Two unequal rooms joined by two doors

The hard box 0 < x < 7, 0 < y < 4 has a thin hard wall at x = 6, open for 0 < y < 1 and 2 < y < 3. Bound the lowest levels of the continuum −∇².

Bounds, including those on the lowest level's shift, are rounded outwards (lower ones down, upper ones up). Gaps, percentages and the shift come from the printed numbers.

Without the wall, the first levels are 65π²/784 = 0.8183 and 113π²/784 = 1.423. With the doors shut, the first is 13π²/144 = 0.89100595. At energy E, the mode sin qy with q = mπ/4 has κ = √(q² − E), and with unit value at the wall and zero at both ends, its slope drops there by D = κ(coth 6κ + coth κ).

Weinstein's method lowers the levels by relaxing ψ = 0 on the wall to the single condition ∫gψ dy = 0. Take g = 7 on (1, 1.25), 6 on (1.25, 1.75), 12 on (1.75, 2), 10 on (3, 3.25) and 2 on (3.25, 4), so that G = ∫g sin qy dy = [7 cos(q) − cos(5q/4) + 6 cos(7q/4) − 12 cos(2q) + 10 cos(3q) − 8 cos(13q/4) − 2 cos(4q)]/q. At E = 0.88:

m | κ | D | G | G²/D ≤
1 | 0.512981i | −7.131 | 9.098 | −11.60
2 | 1.2599 | 2.740 | 1.132 | 0.47
3 | 2.1614 | 4.381 | 0.088 | 0.01
4 | 2.998 | 6.011 | −6.491 | 7.01
5 | 3.813 | 7.630 | 0.272 | 0.01
6 | 4.618 | 9.237 | 3.007 | 0.98
7 | 5.417 | 10.83 | −2.052 | 0.39
8 | 6.213 | 12.43 | 0.477 | 0.02
9 | 7.006 | 14.01 | 1.562 | 0.18
10 | 7.798 | 15.60 | 0.742 | 0.04

The later terms add at most 1.72, for a total of at most −0.77. A negative total means that the constraint removes the one level below E, so λ₁ ≥ 0.88. From above, let ψ solve −∇²ψ = Eψ in each room. Across the doors it is piecewise linear, with 0 at the ends and 1 at 0.5 and 3 at 2.5. Its transform is F = [4 sin(q/2) − 2 sin(q) − 6 sin(2q) + 12 sin(5q/2) − 6 sin(3q)]/q². At E = 0.885:

m | κ | D | F | F²D ≤
1 | 0.51783i | −14.05 | 1.557 | −34.06
2 | 1.258 | 2.737 | −0.671 | 1.24
3 | 2.1602 | 4.379 | −0.100 | 0.05
4 | 2.9974 | 6.010 | 1.621 | 15.80
5 | 3.8126 | 7.629 | −0.080 | 0.05
6 | 4.6175 | 9.236 | −0.435 | 1.75
7 | 5.417 | 10.83 | 0.803 | 6.99
9 | 7.006 | 14.01 | −0.486 | 3.31
10 | 7.797 | 15.59 | 0.157 | 0.39
11 | 8.588 | 17.18 | 0.017 | 0.01

The modes that the table skips have F = 0. The later terms add at most 1.44, for a total of at most −3.03. This has the sign of ∫|∇ψ|² − Eψ², so λ₁ ≤ 0.885. With several functions of each kind the sums become matrices, whose negative eigenvalues count the levels. The first row below starts afresh, with a constant g on each piece of wall and a single hat function in each door, and later rows subdivide these, most finely near the wall's tips.

functions g, ψ | λ₁ | λ₂ | λ₃ | λ₄ | λ₁'s gap/shift | time
2, 2 | 0.8780 to 0.8845 | 1.656 to 1.686 | 2.715 to 2.735 | 2.929 to 3.015 | 70% | 0.1 s
7, 5 | 0.8807 to 0.8830 | 1.669 to 1.680 | 2.729 to 2.733 | 2.970 to 2.998 | 25% | 0.2 s
14, 12 | 0.88147 to 0.88204 | 1.672 to 1.676 | 2.730 to 2.732 | 2.980 to 2.988 | 6.2% | 0.2 s
31, 29 | 0.881723 to 0.881767 | 1.673 to 1.675 | 2.730 to 2.731 | 2.983 to 2.984 | 0.48% | 0.5 s

The shift of λ₁ from the shut room is 0.009238 to 0.009283, and the table divides by the first. That is 13% of what removing the wall would give, with 50% of it open.